3-state Potts model on the stuffed honeycomb lattice, with J₁, J₁′, J₂, J₂′ and J₃′

The infinite stuffed honeycomb lattice consists of the integer points (x, y), of type A where x − y is divisible by 3 and B elsewhere, with metric R² = x² + xy + y². Each site has one of 3 colours s, and H = Σ J δ(sᵢ, sⱼ), counting each pair once, with couplings labelled by symmetry class.

class | R² | example | pairs per site
1 | 1 | (0,0) to (1,0), A–B | 2
1′ | 1 | (1,0) to (0,1), B–B | 1
2 | 3 | (2,0) to (0,1), B–B | 2
2′ | 3 | (0,0) to (1,1), A–A | 1
3′ | 4 | (−1,0) to (1,0), B–B | 1

Bound the ground-state energy per site, E₀, for (J₁, J₁′, J₂, J₂′, J₃′) = (6, 1, 3, 2, −1), (5, 1, 3, 5, 2), (−6, 6, 5, −2, 4) and (−12, 9, 5, −7, 4).

With spatial averages P = ⟨δ(sᵢ, sⱼ)⟩, the energy per site is E = 2J₁P₁ + J₁′P₁′ + 2J₂P₂ + J₂′P₂′ + J₃′P₃′. An inequality that holds in every state of a small cluster can be averaged over all the cluster's symmetry images. That makes it a linear constraint on these moments in any configuration, periodic or not. Below, a, b, c, … are the values on a cluster's sites, in order, and brackets give the classes of their pairs. Each step adds a constraint that the last optimum violates, and minimizes E again. The steps were picked from a wider search, with the final certificate known.

For (6, 1, 3, 2, −1), E = 12P₁ + P₁′ + 6P₂ + 2P₂′ − P₃′. Term by term, E ≥ −1 at the moments (P₁, P₁′, P₂, P₂′, P₃′) = (0, 0, 0, 0, 1).
On the centred triangle a (1,−1), b (−1,0), c (0,0), d (0,1) [ac, bc, cd in class 1; ab, ad, bd in 2], unit weights give ⟨Σ N²⟩ = 4 + 6P₁ + 6P₂ ≥ 4+1+1, or L₁ = −1 + 3P₁ + 3P₂ ≥ 0. Here N is the total weight of the sites of one colour, and 3 integers with a given sum have the least Σ N² when as equal as possible. It was −1 at the last optimum; now linear programming gives E ≥ 1 at (0, 0, 1/3, 0, 1).
On the rhombus a (0,0), b (1,0), c (0,1), d (1,1) [ab, ac, bd, cd in 1; bc in 1′; ad in 2′], unit weights give ⟨Σ N²⟩ = 4 + 8P₁ + 2P₁′ + 2P₂′ ≥ 4+1+1, or L₂ = −1 + 4P₁ + P₁′ + P₂′ ≥ 0. It was −1; now E ≥ 2 at (0, 1, 1/3, 0, 1).
On (−1,0), (1,0), (0,1) [bc in 1′; ac in 2; ab in 3′], weights 1, −1, 1 give ⟨Σ N²⟩ = 3 − 2P₁′ + 2P₂ − 2P₃′ ≥ 1, or L₃ = 1 − P₁′ + P₂ − P₃′ ≥ 0. It was −2/3; now E ≥ 22/9 at (2/9, 1/9, 1/9, 0, 1).
On the centred triangle a (2,−1), b (0,0), c (1,0), d (1,1) [ac, bc, cd in 1; ab, ad, bd in 2′], unit weights give ⟨Σ N²⟩ = 4 + 6P₁ + 6P₂′ ≥ 4+1+1, or L₄ = −1 + 3P₁ + 3P₂′ ≥ 0. It was −1/3; now E ≥ 5/2 at (1/6, 1/6, 1/6, 1/6, 1).
The certificate is E − 5/2 = (11/6)L₁ + (3/2)L₂ + (1/2)L₃ + (1/6)L₄ + (1/2)(1 − P₃′), in which no term is negative. From above, a search of periodic cells suggests colour 1 at (0,0), (2,0), (0,2); colour 2 at (3,0), (0,1), (2,1), (0,3); otherwise colour 3, with periods (2,2), (−2,4) (12-site 2×2 cell). Per cell 4 of 24, 2 of 12, 4 of 24, 2 of 12 and 12 of 12 pairs are alike, which matches the optimum, so E₀ = 5/2.
Relative to the ordering energy (a uniformly random configuration’s energy minus this one’s), 20/3 − 5/2 = 25/6, the gap went 84%, 36%, 12%, 1.3%, 0, and dropping one constraint reopens it to 36% (L₁), 20% (L₂), 4.0% (L₃) or 1.3% (L₄). In this structure (1,4) and its periodic copies can each change at no cost, and no two share a term, so the residual entropy is at least (1/12) ln 3 per site.

For (5, 1, 3, 5, 2), E = 10P₁ + P₁′ + 6P₂ + 5P₂′ + 2P₃′. With L₁ to L₄, E ≥ 10/3 at (1/3, 0, 0, 0, 0).
On the rectangle a (0,−1), b (−1,0), c (1,0), d (0,1) [ab, cd in 1′; ac, bd in 2; ad, bc in 3′], unit weights give ⟨Σ N²⟩ = 4 + 4P₁′ + 4P₂ + 4P₃′ ≥ 4+1+1, or L₅ = −1 + 2P₁′ + 2P₂ + 2P₃′ ≥ 0. It was −1; now E ≥ 23/6 at (1/8, 7/24, 5/24, 5/24, 0).
On the centred hexagon a (1,0), b (2,0), c (0,1), d (1,1), e (2,1), f (0,2), g (1,2) [ad, bd, cd, de, df, dg in 1; ab, ac, be, cf, eg, fg in 1′; ae, af, bc, bg, cg, ef in 2; ag, bf, ce in 3′], unit weights give ⟨Σ N²⟩ = 7 + 12P₁ + 12P₁′ + 12P₂ + 6P₃′ ≥ 9+4+4, or L₆ = −5 + 6P₁ + 6P₁′ + 6P₂ + 3P₃′ ≥ 0. It was −5/4, but (1/3, 1/2, 0, 0, 0) still reaches 23/6.
On the centred triangle a (1,−1), b (1,0), c (2,0), d (0,1) [ab, bc, bd in 1′; ac, ad, cd in 2], weights 1, −1, 1, 1 give ⟨Σ N²⟩ = 4 − 6P₁′ + 6P₂ ≥ 1+1, or L₇ = 1 − 3P₁′ + 3P₂ ≥ 0. It was −1/2; now E ≥ 4 at (1/6, 1/2, 1/6, 1/6, 0).
The certificate is E − 4 = L₁ + (5/3)L₄ + (1/3)L₆ + (1/3)L₇ + P₃′. Take colour 1 where 4x − y ≡ 0, 3, 7, 10, 11, 14 mod 18; colour 2 for 1, 4, 5, 8, 12, 15; otherwise colour 3 (18-site cell). Per cell 6 of 36, 9 of 18, 6 of 36, 3 of 18 and 0 of 18 pairs are alike, which matches the optimum, so E₀ = 4.
Relative to the ordering energy, 8 − 4 = 4, the gap went 17%, 4.2%, 4.2%, 0, and dropping one constraint reopens it to 5.0% (L₁), 25% (L₄), 4.2% (L₆) or 4.2% (L₇). For general couplings the multipliers are (4J₁ − J₁′ − 2J₂ − 2J₂′)/3 on L₁, J₂′/3 on L₄, (J₁′ + 2J₂ + J₂′ − 2J₁)/6 on L₆, (2J₂ + J₂′ − 2J₁)/3 on L₇ and (2J₁ − J₁′ − 2J₂ − J₂′ + 2J₃′)/2 on P₃′. Varying J₂′ alone, the proof holds for 4 ≤ J₂′ ≤ 13/2.

For (−6, 6, 5, −2, 4), E = −12P₁ + 6P₁′ + 10P₂ − 2P₂′ + 4P₃′. With L₁ to L₇, E ≥ −12 at (1, 0, 0, 1, 1/2).
On (0,0), (1,0), (0,1) [ab, ac in 1; bc in 1′], weights −1, 1, 1 give ⟨Σ N²⟩ = 3 − 4P₁ + 2P₁′ ≥ 1, or L₈ = 1 − 2P₁ + P₁′ ≥ 0. It was −1; now E ≥ −22/3 at (2/3, 1/3, 0, 1, 1/6).
On (−1,0), (0,0), (1,0) [ab, bc in 1; ac in 3′], weights 1, −1, 1 give ⟨Σ N²⟩ = 3 − 4P₁ + 2P₃′ ≥ 1, or L₉ = 1 − 2P₁ + P₃′ ≥ 0. It was −1/6; now E ≥ −7 at (5/8, 1/4, 0, 1, 1/4).
On a (−1,0), b (0,0), c (1,0), d (0,1) [ab, bc, bd in 1; cd in 1′; ad in 2; ac in 3′], weights 1, −1, 1, 1 give ⟨Σ N²⟩ = 4 − 6P₁ + 2P₁′ + 2P₂ + 2P₃′ ≥ 1+1, or L₁₀ = 1 − 3P₁ + P₁′ + P₂ + P₃′ ≥ 0. It was −3/8; now E ≥ −124/21 at (11/21, 1/21, 0, 1, 11/21).
On the sites of L₁, weights 1, 1, −1, 1 give ⟨Σ N²⟩ = 4 − 6P₁ + 6P₂ ≥ 1+1, or L₁₁ = 1 − 3P₁ + 3P₂ ≥ 0. It was −4/7; now E ≥ −5 at (1/2, 0, 1/6, 1, 1/3).
On the rhombus a (0,0), b (1,0), c (−1,1), d (0,1) [ab, ac, ad in 1; bd, cd in 1′; bc in 2], weights −1, 1, 1, 1 give ⟨Σ N²⟩ = 4 − 6P₁ + 4P₁′ + 2P₂ ≥ 1+1, or L₁₂ = 1 − 3P₁ + 2P₁′ + P₂ ≥ 0. It was −1/3; now E ≥ −14/3 at (1/2, 1/6, 1/6, 1, 1/6).
On the sites of L₆, weights 1, 1, 1, −1, 1, 1, 1 give ⟨Σ N²⟩ = 7 − 12P₁ + 12P₁′ + 12P₂ + 6P₃′ ≥ 4+4+1, or L₁₃ = −1 − 6P₁ + 6P₁′ + 6P₂ + 3P₃′ ≥ 0. It was −3/2; now E ≥ −10/3 at (2/3, 1/3, 1/3, 1, 1/3).
The certificate is E + 10/3 = L₉ + (4/3)L₁₁ + L₁₃ + 2(1 − P₂′). Take colour 1 at (0,1), (0,2); colour 2 at (1,2), (1,3); otherwise colour 3, with periods (2,2), (−2,4) (12-site 2×2 cell). Per cell 12 of 24, 6 of 12, 4 of 24, 12 of 12 and 0 of 12 pairs are alike, and the moments are (1/2, 1/2, 1/6, 1, 0), so E₀ = −10/3.
Relative to the ordering energy, 2 + 10/3 = 16/3, the gap went 163%, 75%, 69%, 48%, 31%, 25%, 0, and dropping one constraint reopens it to 3.1% (L₉), 15% (L₁₁) or 25% (L₁₃). The simpler choice of colour 1 at (0,1); colour 2 at (0,2); otherwise colour 3, with periods (3,0), (0,3) (9-site √3×√3 cell) has moments (2/3, 4/9, 1/3, 1, 4/9), so the certificate's nonzero terms are L₉ = 1/9 and L₁₃ = 1, and it lies 1/9 + 1 = 10/9 above the lower bound.

For (−12, 9, 5, −7, 4), E = −24P₁ + 9P₁′ + 10P₂ − 7P₂′ + 4P₃′. With L₁ to L₁₃, E ≥ −46/3 at (2/3, 1/3, 1/3, 1, 1/3).
On a (1,0), b (2,0), c (0,1), d (1,1), e (2,1), f (0,2) [ad, bd, cd, de, df in 1; ab, ac, be, cf in 1′; ae, af, bc, ef in 2; bf, ce in 3′], weights 1, 1, 1, −3, 1, 1 give ⟨Σ N²⟩ = 14 − 30P₁ + 8P₁′ + 8P₂ + 4P₃′ ≥ 1+1, or L₁₄ = 6 − 15P₁ + 4P₁′ + 4P₂ + 2P₃′ ≥ 0. It was −2/3; now E ≥ −160/11 at (20/33, 3/11, 3/11, 1, 5/11).
On the sites of L₆, weights 1, 1, 1, −2, 1, 1, 1 give ⟨Σ N²⟩ = 10 − 24P₁ + 12P₁′ + 12P₂ + 6P₃′ ≥ 4+1+1, or L₁₅ = 2 − 12P₁ + 6P₁′ + 6P₂ + 3P₃′ ≥ 0. It was −7/11; now E ≥ −14 at (2/3, 1/3, 1/3, 1, 2/3).
On a (1,−1), b (0,0), c (1,0), d (2,0), e (0,1), f (1,1), with [ab] for δ(a, b), add these lines, whose means follow the arrows:
  −([bc] + [be] + [cf] + [ef]) − 2([ab] + [df]) → −8P₁
  [ac] + [cd] + [ce] → 3P₁′
  [ad] + [ae] + [de] → 3P₂
  −[bf] → −P₂′
Over 3⁶ states the least sum is −4, so L₁₆ = 4 − 8P₁ + 3P₁′ + 3P₂ − P₂′ ≥ 0. It was −1/3; now E ≥ −125/9 at (2/3, 4/9, 1/3, 1, 4/9).
The certificate is E + 125/9 = (1/3)L₁₁ + (13/21)L₁₄ + (58/63)L₁₅ + (1/3)L₁₆ + (20/3)(1 − P₂′). Take colour 1 at (0,1); colour 2 at (0,2); otherwise colour 3, with periods (3,0), (0,3) (9-site √3×√3 cell). Per cell 12 of 18, 4 of 9, 6 of 18, 9 of 9 and 4 of 9 pairs are alike, which matches the optimum, so E₀ = −125/9.
Relative to the ordering energy, −8/3 + 125/9 = 101/9, the gap went 13%, 5.9%, 0.99%, 0, and dropping one constraint reopens it to 0.99% (L₁₁), 1.3% (L₁₄), 5.2% (L₁₅) or 0.99% (L₁₆). As P₃′ = 4/9 + (4/21)L₁₄ + (13/63)L₁₅ − (2/3)L₁₆ + (2/3)(1 − P₂′), any configuration within ε of E₀ has 4/9 − 2ε ≤ P₃′ ≤ 4/9 + (4/13)ε.

The searches whose results were kept took 0.1 s, with candidate clusters and inequalities already listed.